Raising a lower bound a few Pauli strings at a time: 6 electrons in 6 orbitals of the methanethiolate ion with its C–H5 bond stretched to 2.40 Å

The methanethiolate ion (CH₃S⁻, SMILES C[S-]), with its C–H5 bond stretched from 1.10 to 2.40 Å. Bond lengths in Å: C–S 1.81; C–H3, C–H4 1.10. We keep 6 electrons in 6 localized RHF/def2-SVP orbitals, and freeze the other 20. Filled in the mean field: 1 = σ(C–H3), 2 = σ(C–H4), 3 = σ(C–H5). Empty: 4 = σ*(S–C–H5), 5 = σ*(C–H3), 6 = σ*(C–H4).

We keep only the states in which each of the orbital pairs (1, 5), (2, 6) and (3, 4) holds one up and one down electron. Each electron is then a qubit, which is 0 in the first orbital of its pair and 1 in the second. Qubits 1, 2 and 3 are the pairs' up electrons, and 4, 5 and 6 their down electrons. Leaving out states can only raise the energy, so a lower bound for these qubits is not one for the whole active space. In Pauli strings, with rounded coefficients in millihartree and without its constant or any very small terms, H is defined as the average of this sum and its image under the exchange of qubits 1 ↔ 4, 2 ↔ 5 and 3 ↔ 6:
89 X1 − 838 Z1 + 89 X2 − 838 Z2 + 133 X3 − 289 Z3 + 57 X1X2 − 3 X1Z2 − 3 Z1X2 + 47 X1X3 − 37 X1Z3 − 2 Y1Y3 − 4 Z1X3 + 2 Z1Z3 + 152 X1X4 + 10 X1Z4 + 15 Z1Z4 + 82 X1X5 − 6 X1Z5 − 6 Z1X5 + 65 X1X6 − 54 X1Z6 + 47 X2X3 − 37 X2Z3 − 2 Y2Y3 − 4 Z2X3 + 2 Z2Z3 + 152 X2X5 + 10 X2Z5 + 15 Z2Z5 + 65 X2X6 − 54 X2Z6 + 105 X3X6 − 127 X3Z6 + 47 Z3Z6

E₀ is the lowest eigenvalue of this H. Its energy is linear in the moments, the expectation values of Pauli strings. As H is real, we can take the state to be real, so that strings with an odd number of Y's have moment zero. We also average the state over the exchange, so that a string and its image have the same moment. Minimizing ⟨H⟩ over all values of the moments that meet a chosen set of necessary conditions is a semidefinite program, and gives a lower bound (the moment or sum-of-squares hierarchy, or bootstrap).

The conditions that we impose are:
- Box bounds: every moment is within ±1.
- The square O†O has ⟨O†O⟩ ≥ 0 for every real combination O of the operators in a chosen basis, so that their moment matrix ⟨A†B⟩ is positive semidefinite. The basis can hold 1 and any string on one or two qubits, times i if it has an odd number of Y's. Products follow from X² = Y² = Z² = 1, XY = iZ, YZ = iX and ZX = iY. A moment enters the program when it first appears in H or in a condition, so a larger basis can bring new unknowns. So we test a candidate on the known part of its matrix, leaving out the operators whose products with it are new moments.

This H is small enough to diagonalize, so we do that first. To make a trial state, we take the main kets of the exact lowest state, and optimize and round their amplitudes. This trial state, which we don't normalize, gives an upper bound. Its kets give the qubits in order, with Z = 1 on 0 and Z = −1 on 1.
ψ = 200|000000⟩ − 43|001001⟩ + 19|001000⟩ + 19|000001⟩ − 18|100100⟩ − 18|010010⟩ − 5|001100⟩ − 5|001010⟩ − 5|100001⟩ − 5|010001⟩ − 4|010100⟩ − 4|100010⟩ + 4|101101⟩ + 4|011011⟩ − 2|110000⟩ − 2|101000⟩ − 2|011000⟩ − 2|101100⟩ − 2|011010⟩ − 2|000110⟩ + 2|110110⟩ + 2|101001⟩ + 2|011001⟩ − 2|000101⟩ − 2|100101⟩ + 2|001101⟩ − 2|000011⟩ − 2|010011⟩ + 2|001011⟩ − |100000⟩ + |011101⟩ + |101011⟩
Its energy is U ≈ −1939.948, and its correlation energy, counted from its first ket, is 56. By the gap we mean U minus the lower bound, and by a gain or loss a rise or fall of the lower bound. We also use E₀ to judge our progress and decide when to stop.

We start with these operators in the basis:
Basis: 1
The bound is then −3488.

At each step we look for single operators or small groups that would rule out the current minimizer, and shortlist them, mainly by cheap estimates that use ψ. We try each candidate by solving again, and keep the one that raises the bound most per operator. Those that we show or work through are picked afterwards: the winner, and a sample that favours large gains and violations. Choices are made before rounding, and ties or very near ties are broken arbitrarily. Gains, losses and computed bounds follow from the rounded gaps, so a very small gain or loss shows as zero. Moments, matrix entries, weights and other diagnostics are each rounded from unrounded values, so they can disagree in the last digits, or show as zero when small. Numbers are computed in floating point unless they are called proved. Proved bounds are rounded outwards, and the windows between them come from the printed numbers, as do percentages. By the minimizer we mean the optimal moments, taken near their analytic centre if they aren't unique.

In tables, O combines the new operators, and perhaps some already in the basis, so that its square has a negative average at the minimizer.

Steps 1 to 6, showing only what we keep:
step | gap | add | O | ⟨O†O⟩ | in ψ | gain
1 | 1548 | X1, X3, Z6 | X1 + X3 − Z6 + 1 | −8.0 | 2.0 | 370
2 | 1178 | X2 | X2 − Z6 + 1 | −2.9 | 1.2 | 217
3 | 961 | X4 | X3 + X4 − Z6 | −2.9 | 2.5 | 187
4 | 774 | iY4 | X4 + 0.7 X3 + 0.7 iY4 | −0.79 | 0.55 | 146
5 | 628 | X5 | X5 − Z6 + 1 | −2.8 | 1.2 | 136
6 | 492 | iY5 | X5 + 0.7 X2 + 0.7 iY5 | −0.82 | 0.36 | 145

The dual solution is a certificate: it writes ⟨H⟩ as the bound plus nonnegative terms, such as weighted squares. A term's slack is its value in ψ, so the slacks add up to the gap and show where the bound, or ψ, falls short. In a tight certificate, an operator's square can therefore have a large weight only if the operator nearly annihilates ψ. A certificate's split into squares isn't unique, so squares that we quote in different places can come from different splits.

Step 7. The gap is 347. We try 30 candidates, and show 13.
Terms with most slack, taking at most one from each block: 47(1 + ⟨Z3Z6⟩) has 92; 105(1 + ⟨X3X6⟩) has 65.
(a) The minimizer has ⟨Z2Z3⟩ = −1 (0.88 in ψ), ⟨Z2⟩ = 0.99 and ⟨Z3⟩ = 0.98. For O = Z5 + Z6 − 1,
⟨O†O⟩ = 3 + 2⟨Z2Z3⟩ − 2⟨Z2⟩ − 2⟨Z3⟩ = 3.00 − 2.00 − 1.98 − 1.96 = −2.94, against 1.0 in ψ.
Adding Z5 would bring in the new moment ⟨Z2X6⟩, and constrain ⟨X2Z5⟩, ⟨X1Z5⟩, ⟨Z2Z3⟩ and ⟨X1Z2⟩, whose box-bound terms have slack 10 + 6 + 4 + 3 = 23. It gains 22.
(b) The minimizer has ⟨Z3Z6⟩ = −1 (0.96 in ψ). For O = Z3 + Z6 − 1,
⟨O†O⟩ = 3 + 2⟨Z3Z6⟩ − 4⟨Z3⟩ = 3.00 − 2.00 − 3.92 = −2.92, against 1.3 in ψ.
Adding Z3 would constrain ⟨Z3Z6⟩, whose box-bound term has slack 92. It gains 94.
Gains from other candidates: iY3 and iY3Z6 → 112; Z4 → 22; Z4, iX4Y6 and iY4X6 → 33; iX1Y4 → 10; X1Z4 → 10; Z2X5 → 40; X3X6 → 79; iX3Y6 → 85; iY3Z6 → 32; Z3Z6 → 88; X4Z6 → 4.
We keep Z3. The new certificate has Z3 in the square of Z6 − 0.52 X3 + 0.22 Z3 − 0.21 X1 − 1.06 + …, with weight 106, and its cross terms with Z3 supply −10 of the coefficient −37 of ⟨X1Z3⟩ in ⟨H⟩.

Step 8. The gap is 253.2. We try 30 candidates, and show 9.
The off-diagonal moments that lower the minimizer's energy most, relative to ψ, are ⟨X3X6⟩ = −1 (−0.38 in ψ; coefficient 105 in ⟨H⟩, counting every term with this moment), ⟨X2X3⟩ = −0.48 (0.00 in ψ; coefficient 47 in ⟨H⟩), ⟨X1X3⟩ = −0.48 (0.00 in ψ; coefficient 47 in ⟨H⟩) and ⟨X3Z6⟩ = 0.38 (0.22 in ψ; coefficient −127 in ⟨H⟩).
The minimizer has ⟨X1Z4⟩ = −1 (−0.02 in ψ; coefficient 10 in ⟨H⟩), ⟨X1⟩ = −0.01 and ⟨Z1⟩ = 0.99. For O = iY4 + 0.7 X4 − 0.7 X1X4,
⟨O†O⟩ = 1.98 − 1.4⟨Z1⟩ + 1.4⟨X1Z4⟩ − 0.98⟨X1⟩ = 1.98 − 1.39 − 1.40 + 0.01 = −0.80, against 0.60 in ψ.
Adding X1X4 would bring in the new moments ⟨X1X2X4⟩, ⟨X1X3X4⟩ and ⟨X1Z3X4⟩, and constrain ⟨X1Z4⟩, whose box-bound term has slack 10. It gains 9.3.
Other candidates:
add | O | ⟨O†O⟩ | in ψ | gain
Z1 | Z1 + Z3 − 1 | −2.8 | 1.0 | 25.7
Z2 | Z2 + Z3 − 1 | −2.8 | 1.0 | 25.7
iY3, Z3X6 | iY3 + 0.7 X3 + 0.7 Z3X6 | −0.68 | 0.19 | 77.3
X6 | X4 + X6 + 0.8 X3 + 0.8 iY4 | −0.80 | 1.0 | 43.1
X2X5 | iY5 + 0.7 X5 − 0.7 X2X5 | −0.79 | 0.60 | 9.3
X2Z5 | X2Z5 − 0.7 X2 + 0.7 | −0.79 | 0.60 | 9.3
X3X6 | X3X6 − 0.9 Z3 + 1.3 | −1.2 | 0.41 | 71.3
iX3Y6 | Z6 + 0.7 iX3Y6 − 0.7 | −0.68 | 0.19 | 66.5
We keep X3X6.

Step 9. The gap is 181.9. We try 29 candidates, and show 14.
Terms with most slack: the square of Z6 − 0.63 X3 − 0.31 X3X6 − 0.87 + … with weight 103 has 61; 15(1 + ⟨Z2Z5⟩) has 30; 15(1 + ⟨Z1Z4⟩) has 30.
(a) The minimizer has ⟨Z1Z4⟩ = −1 (0.99 in ψ) and ⟨Z1⟩ = 0.99. For O = X4 + iY4 − Z1X4,
⟨O†O⟩ = 3 − 4⟨Z1⟩ + 2⟨Z1Z4⟩ = 3.00 − 3.96 − 2.00 = −2.96, against 1.1 in ψ.
Adding Z1X4 would bring in 6 new moments, and constrain ⟨Z1Z4⟩ and ⟨X1Z4⟩, whose box-bound terms have slack 30 + 10 = 40. It gains 38.6.
(b) The minimizer has ⟨X3Z6⟩ = 0.70 (0.22 in ψ; coefficient −127 in ⟨H⟩), ⟨X3X6⟩ = −0.53 (−0.38 in ψ; coefficient 105 in ⟨H⟩), ⟨X3⟩ = 0.23 and ⟨Z3⟩ = 0.73. For O = X3X6 + 0.8 iY3 − 0.8 Z3 + 1,
⟨O†O⟩ = 3.28 − 1.6⟨X3Z6⟩ + 2⟨X3X6⟩ − 1.28⟨X3⟩ − 1.6⟨Z3⟩ = 3.28 − 1.12 − 1.06 − 0.29 − 1.17 = −0.36, against 0.56 in ψ.
Adding iY3 would bring in the new moments ⟨Y1Y6⟩ and ⟨Y2Y6⟩. It gains 46.5.
Gains from other candidates: Z1 → 24.8; Z2 → 24.8; Z4 → 21.3; X1Z2 and X1Z5 → 37.8; Z1X3 and X3Z4 → 33.9; Z1Z3 → 3.4; iZ1Y4 → 29.6; iX2Y5 → 9.6; Z2X5 → 38.6; iX3Y6 → 12.4; X3Z6 → 19.9; iY3Z6 → 26.7.
We keep iY3. To see why iY3 and X3 go together, note that iY3|000000⟩ = −X3|000000⟩. So this ket of ψ is annihilated by iY3 + X3. Its square averages to 0.21 in ψ, against 1.0 for iY3 alone. The new certificate has iY3 in the square of X3 + 0.95 iY3 + 0.69 X3X6 + 1.41 + …, with weight 44, and its cross terms with iY3 supply −57 of the coefficient −127 of ⟨X3Z6⟩ in ⟨H⟩.

Step 10. The gap is 135.4. We try 30 candidates, and show 10.
Terms with most slack: 15(1 + ⟨Z2Z5⟩) has 30; 15(1 + ⟨Z1Z4⟩) has 30.
Off the diagonal, the energy is lowered most by ⟨X2X3⟩ = −0.37 (0.00 in ψ; coefficient 47 in ⟨H⟩), ⟨X1X3⟩ = −0.37 (0.00 in ψ; coefficient 47 in ⟨H⟩) and ⟨X3X6⟩ = −0.49 (−0.38 in ψ; coefficient 105 in ⟨H⟩).
The minimizer has ⟨Z1Z3⟩ = −1 (0.88 in ψ), ⟨Z1⟩ = 0.99 and ⟨Z3⟩ = 0.84. For O = Z1 + Z3 − 0.9,
⟨O†O⟩ = 2.81 + 2⟨Z1Z3⟩ − 1.8⟨Z1⟩ − 1.8⟨Z3⟩ = 2.81 − 2.00 − 1.78 − 1.51 = −2.48, against 1.2 in ψ.
Adding Z1 would bring in the new moments ⟨Z1Z6⟩ and ⟨Z1X3X6⟩, and constrain ⟨X1Z4⟩, ⟨Z1X5⟩, ⟨Z1Z3⟩, ⟨Z1X3⟩ and ⟨Z1X2⟩, whose box-bound terms have slack 10 + 6 + 4 + 3 + 3 = 26. It gains 26.0.
Other candidates:
add | O | ⟨O†O⟩ | in ψ | gain
iY2, X2Z5 | X2 + iY2 − X2Z5 | −2.9 | 1.1 | 46.1
Z2 | Z2 + Z3 − 0.9 | −2.5 | 1.2 | 26.0
Z4 | Z4 + Z6 − 0.9 | −2.5 | 1.2 | 21.3
iY6, Z2X5, X4X5 | iY5 − 0.9 Z2X5 + 0.9 X4X5 − 0.5 iY6 | −3.4 | 4.7 | 53.5
Z1X2, X2Z4 | Z1X2 + X2Z4 − 1 | −3.0 | 5.0 | 37.5
Z1Z3 | Z1Z3 − 0.9 Z3 + 1 | −2.5 | 1.2 | 7.0
Z1X4 | X4 + iY4 − Z1X4 | −2.9 | 1.1 | 38.7
Z2Z3 | Z2Z3 − 0.9 Z3 + 1 | −2.5 | 1.2 | 7.0
Z2X5 | X5 + iY5 − Z2X5 | −2.9 | 1.1 | 38.7
We keep Z1X4. Note that Z1X4|000000⟩ = X4|000000⟩. So this ket of ψ is annihilated by Z1X4 − X4. Its square averages to 0.037 in ψ, against 1.0 for Z1X4 alone. The new certificate has Z1X4 in the square of X4 − 0.88 Z1X4 + 0.15 X1 − 0.08 + …, with weight 73, and its cross terms with Z1X4 supply all of the coefficient 10 of ⟨X1Z4⟩ in ⟨H⟩.

Step 11. The gap is 96.7. We try 29 candidates, and show 7.
Terms with most slack: 15(1 + ⟨Z2Z5⟩) has 30; the square of X3 + 0.89 iY3 − 0.76 Z6 + 1.33 + … with weight 47 has 17.
Off the diagonal, the energy is lowered most by ⟨X2X3⟩ = −0.37 (0.00 in ψ; coefficient 47 in ⟨H⟩), ⟨X1X3⟩ = −0.37 (0.00 in ψ; coefficient 47 in ⟨H⟩) and ⟨X3X6⟩ = −0.50 (−0.38 in ψ; coefficient 105 in ⟨H⟩).
add | O | ⟨O†O⟩ | in ψ | gain
Z1 | Z1 + Z3 − 0.9 | −2.5 | 1.2 | 17.2
iY2, X2Z5 | X2 + iY2 − X2Z5 | −2.9 | 1.1 | 46.2
Z2 | Z2 + Z3 − 0.9 | −2.5 | 1.2 | 26.2
Z4 | Z4 + Z6 − 0.9 | −2.5 | 1.2 | 12.7
iZ1Y3 | X3 − iZ1Y3 + 0.9 iY3 | −2.5 | 1.2 | 9.0
Z1Z5 | Z1Z5 − 0.7 iY5 − 0.7 Z1X4 | −0.82 | 2.0 | 7.9
Z2X5 | X5 + iY5 − Z2X5 | −2.9 | 1.1 | 38.8
We keep Z2X5. Note that Z2X5|000000⟩ = X5|000000⟩. So this ket of ψ is annihilated by Z2X5 − X5. Its square averages to 0.037 in ψ, against 1.0 for Z2X5 alone. The new certificate has Z2X5 in the square of X5 − 0.88 Z2X5 + 0.15 X2 − 0.08 + …, with weight 74, and its cross terms with Z2X5 supply all of the coefficient 10 of ⟨X2Z5⟩ in ⟨H⟩.

Step 12. The gap is 57.9. We try 29 candidates, and show 8.
Terms with most slack: the square of X3 + 0.88 iY3 − 0.76 Z6 + 1.34 + … with weight 46 has 17; 6.0(1 − ⟨X1Z5⟩) has 6.
Off the diagonal, the energy is lowered most by ⟨X2X3⟩ = −0.37 (0.00 in ψ; coefficient 47 in ⟨H⟩), ⟨X1X3⟩ = −0.37 (0.00 in ψ; coefficient 47 in ⟨H⟩) and ⟨X3X6⟩ = −0.50 (−0.38 in ψ; coefficient 105 in ⟨H⟩).
add | O | ⟨O†O⟩ | in ψ | gain
Z1 | Z1 + Z3 − 0.9 | −2.5 | 1.2 | 17.3
Z2 | Z2 + Z3 − 0.9 | −2.5 | 1.2 | 17.3
iZ1Y3 | X3 − iZ1Y3 + 0.9 iY3 | −2.5 | 1.2 | 9.0
X1X5 | iY5 + 0.7 X5 + 0.7 X1X5 | −0.83 | 0.61 | 7.9
iX1Y5 | X5 + 0.7 iY5 + 0.7 iX1Y5 | −0.83 | 0.61 | 6.2
iX2Y4 | X4 + 0.7 iY4 + 0.7 iX2Y4 | −0.83 | 0.61 | 6.2
X4X5 | Z1X4 − X4X5 − 0.6 X4 − 0.6 iY5 | −1.7 | 1.6 | 16.4
Z4Z6 | Z4Z6 − 0.9 Z6 + 1 | −2.5 | 1.2 | 4.0
We keep Z1. Note that Z1|000000⟩ = |000000⟩. So this ket of ψ is annihilated by Z1 − 1. Its square averages to 0.037 in ψ, against 1.0 for Z1 alone. The new certificate has Z1 in the square of Z1 − 0.72 X5 − 0.69 iY5 − 1.18 + …, with weight 4.1, and its cross terms with Z1 supply all of the coefficient −6 of ⟨Z1X5⟩ in ⟨H⟩.

Step 13. The gap is 40.6. We try 29 candidates, and show 8.
Terms with most slack: the square of X3 + 0.9 iY3 − 0.76 Z6 + 1.38 + … with weight 46 has 16; 6.0(1 − ⟨X1Z5⟩) has 6; 2.0(1 + ⟨Z2Z3⟩) has 3.8.
(a) The minimizer has ⟨X1Z2⟩ = 1 (−0.01 in ψ; coefficient −3 in ⟨H⟩), ⟨X1⟩ = −0.03 and ⟨Z2⟩ = 0.99. For O = Z1Z5 − 0.7 Z1 − 0.7 Z1X4,
⟨O†O⟩ = 1.98 − 1.4⟨Z2⟩ − 1.4⟨X1Z2⟩ + 0.98⟨X1⟩ = 1.98 − 1.39 − 1.40 − 0.03 = −0.84, against 0.61 in ψ.
Adding Z1Z5 would bring in 7 new moments, and constrain ⟨X1Z2⟩, whose box-bound term has slack 3.0. It gains 3.5.
(b) The minimizer has ⟨Z2Z3⟩ = −1 (0.88 in ψ) and ⟨Z3⟩ = 0.83. For O = Z2 + 0.9 Z3 − 0.9,
⟨O†O⟩ = 2.62 + 1.8⟨Z2Z3⟩ − 1.8⟨Z2⟩ − 1.62⟨Z3⟩ = 2.62 − 1.80 − 1.78 − 1.34 = −2.30, against 1.0 in ψ.
Adding Z2 would bring in 4 new moments, and constrain ⟨X1Z5⟩, ⟨Z2Z3⟩, ⟨Z2X3⟩ and ⟨X1Z2⟩, whose box-bound terms have slack 6.1 + 3.8 + 3.5 + 3.0 = 16.4. It gains 17.1.
Gains from other candidates: X6 → 17.8; X1Z2 → 3.0; Z1Z2 and Z1Z3 → 10.4; iZ2Y3 → 9.0; Z3X5 → 3.5; iY5Z6 → 3.6.
We keep X6.

Step 14. The gap is 22.75. We try 29 candidates, and show 9.
Terms with most slack: 6.0(1 − ⟨X1Z5⟩) has 6; 2.0(1 + ⟨Z2Z3⟩) has 3.8.
(a) The minimizer has ⟨Z2Z3⟩ = −1 (0.88 in ψ), ⟨Z2⟩ = 0.98 and ⟨Z3⟩ = 0.89. For O = Z2 + Z3 − 1,
⟨O†O⟩ = 3 + 2⟨Z2Z3⟩ − 2⟨Z2⟩ − 2⟨Z3⟩ = 3.00 − 2.00 − 1.96 − 1.78 = −2.74, against 1.0 in ψ.
Adding Z2 would bring in 5 new moments, and constrain ⟨X1Z5⟩, ⟨Z2Z3⟩, ⟨Z2X3⟩ and ⟨X1Z2⟩, whose box-bound terms have slack 6.1 + 3.8 + 3.5 + 3.0 = 16.4. It gains 16.77.
(b) For O = Z5 + Z6 − 1,
⟨O†O⟩ = 3 + 2⟨Z2Z3⟩ − 2⟨Z2⟩ − 2⟨Z3⟩ = 3.00 − 2.00 − 1.96 − 1.78 = −2.74, against 1.0 in ψ.
Adding Z5 would bring in 5 new moments, and constrain ⟨X1Z5⟩, ⟨Z2Z3⟩, ⟨Z2X3⟩ and ⟨X1Z2⟩, whose box-bound terms have slack 6.1 + 3.8 + 3.5 + 3.0 = 16.4. It gains 16.08.
Gains from other candidates: Z1Z2 → 6.86; iX1Y5 → 6.11; Z1Z5 → 3.40; iY2X3 → 2.50; Z2X3 → 6.88; iZ2Y3 → 9.01; Z5Z6 → 4.18.
We keep Z2. Note that Z2|000000⟩ = |000000⟩. So this ket of ψ is annihilated by Z2 − 1. Its square averages to 0.037 in ψ, against 1.0 for Z2 alone. The new certificate has Z2 in the square of Z2 − 0.39 X4 + 0.38 X5 − 1.07 + …, with weight 7.7, and its cross terms with Z2 supply all of the coefficient −6 of ⟨X1Z5⟩ in ⟨H⟩.

Step 15. The gap is 5.98. We try 30 candidates, and show 8.
(a) The minimizer has ⟨Y1Y3⟩ = 1 (0.03 in ψ; coefficient −2 in ⟨H⟩) and ⟨Z1Z2⟩ = 0.99. For O = Z1 − 0.7 Z2 + 0.7 iX1Y3,
⟨O†O⟩ = 1.98 − 1.4⟨Z1Z2⟩ − 1.4⟨Y1Y3⟩ = 1.98 − 1.39 − 1.40 = −0.81, against 0.59 in ψ.
Adding iX1Y3 would bring in 4 new moments, and constrain ⟨Y1Y3⟩, whose box-bound term has slack 1.9. It gains 1.87.
(b) The minimizer has ⟨Y2Y3⟩ = 1 (0.03 in ψ; coefficient −2 in ⟨H⟩), ⟨Z3⟩ = 0.89 and ⟨Y1Y2⟩ = 0.03. For O = iY6 − 0.6 iY4 − 0.6 iY5 + 0.5 X6,
⟨O†O⟩ = 1.97 − 1.2⟨Y1Y3⟩ − 1.2⟨Y2Y3⟩ − ⟨Z3⟩ + 0.72⟨Y1Y2⟩ = 1.97 − 1.20 − 1.20 − 0.89 + 0.02 = −1.30, against 1.0 in ψ.
Adding iY6 would bring in the new moment ⟨Y3Y6⟩, and constrain ⟨Y1Y3⟩ and ⟨Y2Y3⟩, whose box-bound terms have slack 1.9 + 1.9 = 3.8. It gains 4.24.
Gains from other candidates: iY1 → 2.21; Y1Y3 → 1.85; iZ1Y3 → 1.98; iY2X3 → 1.95; Y5Y6 → 1.83; iZ5Y6 → 2.27.
We keep iY6. The new certificate has iY6 in the square of iY6 + 0.91 X6 − 0.63 Z6 + 0.97 + …, with weight 28.

If a square averages to −v at the minimizer, forcing it up to zero should raise the bound by about kv²/2, where k is its stiffness. A new operator often gains more than that, since it allows other squares too. One extra solve gives the stiffness of every square: 1/k = gᵀ(∇²Φ)⁻¹g, where g is the gradient of that average with respect to the independent moments, and Φ = −μ Σ log det is the interior-point solver's barrier, summed over the blocks and scalar inequalities, at the central path's point with μ = gap/200. These estimates can be a poor guide, so we leave them out at steps where box bounds account for much of the gap, and out of a step's table, or its set of worked examples, if that has an estimate far above the gap.

Step 16. The gap is 1.744. We try 30 candidates, and show 8.
(a) The minimizer has ⟨Z1X2⟩ = 0.17 (−0.01 in ψ; coefficient −3 in ⟨H⟩), ⟨Z1Z4⟩ = 0.994 and ⟨Z1X5⟩ = −0.05. For O = Z1 − Z4 − 0.2 X2,
⟨O†O⟩ = 2.04 − 2⟨Z1Z4⟩ − 0.4⟨Z1X2⟩ + 0.4⟨Z1X5⟩ = 2.040 − 1.988 − 0.068 − 0.020 = −0.036, against 0.050 in ψ.
Adding Z4 would bring in the new moments ⟨Z1Z5⟩ and ⟨Z1X2Z5⟩, and give the enlarged matrix the lowest eigenvalue −0.12, whose eigenvector's square has stiffness 240, which suggests a gain of 1.7. It gains 0.307.
(b) The minimizer has ⟨X1Z2⟩ = 0.17 (−0.01 in ψ; coefficient −3 in ⟨H⟩), ⟨Z1Z2⟩ = 0.97 and ⟨X1Z4⟩ = −0.03. For O = iY4 + 0.9 Z1X4 − 0.9 Z4Z5 + 0.8,
⟨O†O⟩ = 3.26 − 1.8⟨Z1Z4⟩ − 1.8⟨X1Z2⟩ + 1.44⟨X1Z4⟩ − 1.44⟨Z1Z2⟩ = 3.26 − 1.79 − 0.31 − 0.04 − 1.40 = −0.28, against 0.082 in ψ.
Adding Z4Z5 would bring in 7 new moments, and give eigenvalue −0.15 and stiffness 310, so we expect 3.5, except that a gain can't exceed the gap. It gains 0.527.
Gains from other candidates: Z5 → 0.307; X1Z2 → 0.284; Z1X2 → 0.284; iZ1Y2 → 0.281; iY2Z3 → 0.174; iY2Z5 → 0.314.
We keep Z4Z5. The new certificate has Z4Z5 in the square of iY4 + iY5 + 0.59 X4 − 0.33 Z4Z5 + …, with weight 2.6, and its cross terms with Z4Z5 supply −1.7 of the coefficient −3 of ⟨X1Z2⟩ in ⟨H⟩.

Step 17. The gap is 1.217. We try 30 candidates, and show 8.
Off the diagonal, the energy is lowered most by ⟨X2⟩ = −0.020 (−0.009 in ψ; coefficient 89 in ⟨H⟩), ⟨X3X6⟩ = −0.392 (−0.384 in ψ; coefficient 105 in ⟨H⟩), ⟨X2X6⟩ = −0.050 (−0.039 in ψ; coefficient 65 in ⟨H⟩) and ⟨X1X6⟩ = −0.050 (−0.040 in ψ; coefficient 65 in ⟨H⟩).
add | lowest eigenvector of the enlarged matrix | eigenvalue −v | eigenvector's square in ψ | k | kv²/2 | gain
Z4 | 0.6 Z4Z5 − 0.6 Z4 − 0.3 Z6 + 0.2 Z3 + … | −0.042 | 0.054 | 12 | 0.011 | 0.047
Z1Z2, Z1Z3, Z2Z3 | 0.5 Z1 + 0.5 Z2 − 0.4 Z1Z2 − 0.3 Z1Z3 + … | −0.23 | 0.018 | 3.6 | 0.10 | 0.154
iZ1Y3, Z1X6, Z2X3 | 0.6 Z2X3 + 0.5 X6 − 0.4 Z1X6 − 0.4 X3 + … | −0.21 | 0.026 | 3.3 | 0.073 | 0.149
X1Z4 | 0.5 X5 + 0.5 X1Z4 + 0.5 iY5 − 0.5 X1 + … | −0.024 | 0.0034 | 100 | 0.029 | 0.034
Z2Z3 | 0.6 Z2Z3 − 0.6 Z1 − 0.3 Z2 + 0.3 + … | −0.13 | 0.022 | 12 | 0.10 | 0.090
iX3Y6 | 0.6 Z4Z5 − 0.5 iX3Y6 − 0.5 X3X6 − 0.2 Z1 + … | −0.17 | 0.019 | 3.1 | 0.045 | 0.427
iY3X6 | 0.6 Z4Z5 − 0.5 iY3X6 − 0.5 X3X6 − 0.2 Z1 + … | −0.17 | 0.019 | 3.1 | 0.045 | 0.406
Z3Z6 | 0.5 Z3Z6 − 0.4 Z3 − 0.4 Z6 + 0.5 + … | −0.0092 | 0.0020 | 11000 | 0.47 | 0.273
We keep iX3Y6. The new certificate has iX3Y6 in the square of X3 + 0.92 iY3 − 0.61 Z6 − 0.25 iX3Y6 + 1.01 + …, with weight 59, and its cross terms with iX3Y6 supply 18 of the coefficient 105 of ⟨X3X6⟩ in ⟨H⟩.

Step 18. The gap is 0.790. We try 29 candidates, and show 10.
add | eigenvector | −v | in ψ | k | kv²/2 | gain
iY1 | 0.5 X1 + 0.5 iY1 + 0.5 Z2X5 − 0.5 X5 + … | −0.038 | 0.0023 | 250 | 0.18 | 0.127
iY2 | 0.5 X2 + 0.5 iY2 + 0.5 Z1X4 − 0.5 X4 + … | −0.038 | 0.0023 | 250 | 0.18 | 0.127
X1Z2 | 0.5 X5 − 0.5 Z2X5 + 0.5 X1Z2 − 0.5 X1 + … | −0.068 | 0.0083 | 66 | 0.15 | 0.042
Z1X2 | 0.5 X4 − 0.5 Z1X4 + 0.5 Z1X2 − 0.5 X2 + … | −0.068 | 0.0083 | 66 | 0.15 | 0.042
iZ1Y2 | 0.6 X2 + 0.5 iZ1Y2 + 0.5 Z1X4 − 0.4 X4 + … | −0.045 | 0.010 | 73 | 0.074 | 0.046
iY1Z3 | 0.7 Z2X5 − 0.7 X5 + 0.2 X1 + 0.2 iY1Z3 + … | −0.010 | 0.013 | 660 | 0.033 | 0.026
X1Z4 | 0.5 X5 + 0.5 X1Z4 + 0.5 iY5 − 0.5 X1 + … | −0.038 | 0.0022 | 240 | 0.17 | 0.103
iY1Z6 | 0.6 Z2X5 − 0.6 X5 + 0.3 X1 + 0.2 iY1Z6 + … | −0.013 | 0.016 | 430 | 0.036 | 0.027
X2Z5 | 0.5 X4 + 0.5 X2Z5 + 0.5 iY4 − 0.5 X2 + … | −0.038 | 0.0023 | 240 | 0.17 | 0.103
iY2Z5 | 0.5 Z1X4 + 0.5 X2 − 0.5 X4 + 0.5 iY2Z5 + … | −0.035 | 0.0035 | 250 | 0.15 | 0.043
We keep iY1. The new certificate has iY1 in the square of X1 + iY1 + 0.1 X4 + 0.08 Z1X4 + …, with weight 300, and its cross terms with iY1 supply 45 of the coefficient 152 of ⟨X1X4⟩ in ⟨H⟩.

Step 19. The gap is 0.663. We try 29 candidates, and show 9.
Terms with most slack: the square of X5 + 0.94 iY5 + 0.49 X1 + 0.4 iY1 + … with weight 317 has 0.38.
add | eigenvector | −v | in ψ | k | kv²/2 | gain
iY2 | 0.5 Z1X4 − 0.5 iY2 − 0.5 X2 + 0.3 iY4 + … | −0.015 | 0.0022 | 65 | 0.007 | 0.059
Z5 | 0.5 Z5 − 0.5 Z2 − 0.4 Z3 + 0.4 Z6 + … | −0.019 | 0.0036 | 140 | 0.025 | 0.033
Z1X2 | 0.6 X4 − 0.5 Z1X4 + 0.4 X2 − 0.4 Z1X2 + … | −0.017 | 0.010 | 23 | 0.003 | 0.009
iX1Y4 | 0.8 Z1 − 0.3 Z6 − 0.3 Z2 + 0.1 iX1Y4 + … | −0.017 | 0.0068 | 76 | 0.011 | 0.017
iZ1Y6 | 0.6 X6 + 0.4 iZ1Y6 − 0.4 Z6 + 0.3 X3 + … | −0.0057 | 0.0072 | 310 | 0.005 | 0.020
X2X5 | 0.4 Z4Z5 + 0.4 Z2 − 0.1 X2X5 − 0.8 + … | −0.012 | 0.010 | 94 | 0.007 | 0.021
X2Z5 | 0.5 X2Z5 − 0.5 X2 − 0.3 Z4Z5 + 0.3 X3 + … | −0.0026 | 0.010 | 180 | 0.001 | 0.060
Z2X6, Z5X6 | 0.6 Z2X6 + 0.6 iY6 − 0.4 Z5X6 − 0.3 iY3 + … | −0.012 | 0.0033 | 390 | 0.028 | 0.026
iY3X6 | 0.6 Z6 + 0.5 iY3X6 + 0.4 X3X6 − 0.3 Z2 + … | −0.0059 | 0.0038 | 790 | 0.014 | 0.030
We keep X2Z5. The new certificate has X2Z5 in the square of iY5 + 0.99 X5 + 0.16 X2Z5 + 0.07 X4 + …, with weight 335, and its cross terms with X2Z5 supply 108 of the coefficient 152 of ⟨X2X5⟩ in ⟨H⟩.

Step 20. The gap is 0.603. We try 30 candidates, and show 10.
add | eigenvector | −v | in ψ | k | kv²/2 | gain
X1Z4 | 0.5 X1Z4 − 0.5 iY5 − 0.4 X5 − 0.3 X1 + … | −0.013 | 0.0024 | 71 | 0.006 | 0.040
iY2 | 0.6 iY2 − 0.5 Z1X4 + 0.3 X2 − 0.3 iY4 + … | −0.014 | 0.0029 | 77 | 0.008 | 0.040
iZ1Y2 | 0.8 X2 + 0.5 iZ1Y2 − 0.3 X2Z5 + 0.2 X4 + … | −0.019 | 0.012 | 63 | 0.011 | 0.010
Y1Y4 | 0.5 Z4Z5 + 0.3 Z1 + 0.1 Y1Y4 − 0.8 + … | −0.015 | 0.010 | 64 | 0.007 | 0.008
Z2X3, X3Z5 | 0.5 X3Z5 + 0.4 iY3 − 0.3 Z2X3 − 0.3 Z3 + … | −0.0078 | 0.0027 | 620 | 0.019 | 0.026
X3Z6 | 0.5 X3 − 0.3 Z6 − 0.3 X3Z6 + 0.5 + … | −0.0012 | 0.00028 | 24000 | 0.017 | 0.018
iZ3Y6 | 0.5 Z6 − 0.4 iZ3Y6 + 0.4 X3 + 0.3 iY6 + … | −0.0029 | 0.0041 | 2800 | 0.012 | 0.035
Z3Z6 | 0.5 Z3 − 0.5 Z3Z6 + 0.5 Z6 − 0.4 + … | −0.0020 | 0.00093 | 6600 | 0.013 | 0.029
iY4Z5 | 0.8 X4 + 0.5 iY4Z5 − 0.3 Z1X4 + 0.1 X1 + … | −0.016 | 0.010 | 66 | 0.008 | 0.009
Z4X5 | 0.7 iY5 + 0.5 Z4X5 − 0.3 iY1 − 0.3 X1 + … | −0.018 | 0.010 | 53 | 0.009 | 0.015
We keep X1Z4.

With 22 operators added, the bound is −1940.511 and the gap is 0.563. We stop here, because little is left to gain in this way.

Putting every allowed operator into the basis would leave a gap of 0.385.

To see which of the first 18 choices still matter, we take each out of the final basis in turn:
operators | gain when added | loss if removed now
X1, X3, Z6 | 370 | 214.7
X2 | 217 | 1.780
X4 | 187 | 0.824
iY4 | 146 | 0.107
X5 | 136 | 44.6
iY5 | 145 | 47.6
Z3 | 94 | 104.2
X3X6 | 71.3 | 1.671
iY3 | 46.5 | 1.016
Z1X4 | 38.7 | 0.060
Z2X5 | 38.8 | 29.9
Z1 | 17.3 | 10.60
X6 | 17.8 | 10.49
Z2 | 16.77 | 8.21
iY6 | 4.24 | 2.46
Z4Z5 | 0.527 | 0.140
iX3Y6 | 0.427 | 0.526
iY1 | 0.127 | 0.035

The sum-of-squares certificate for the conditions that we chose, rounded to rational numbers and verified in exact arithmetic, proves E₀ ≥ −1940.511. These are some of its main squares:
weight | operator | slack
418 | X5 + 0.98 iY5 + 0.13 X2Z5 + 0.09 + … | 0.22
288 | X4 + 0.99 iY4 + 0.16 X1Z4 + 0.11 + … | 0.12
126 | X1 + 0.97 iY1 + 0.17 Z1X4 − 0.12 iY5 + … | 0.06
60 | X3 + 0.94 iY3 − 0.6 Z3 + 0.98 + … | 0.07
6.0 | iY6 + 0.79 X6 − 0.64 Z6 + 0.44 + … | 0.04
1.9 | X2Z5 − 0.96 X2 + 0.64 iY5 + 0.47 Z2X5 + … | 0.02

With the trial state, we have proved −1940.511 ≤ E₀ ≤ −1939.947, a window of 0.564, or 1.0% of ψ's correlation energy. Our earlier diagonalization gave E₀ ≈ −1940.333, so the lower bound is off by 0.178 and the upper by 0.386.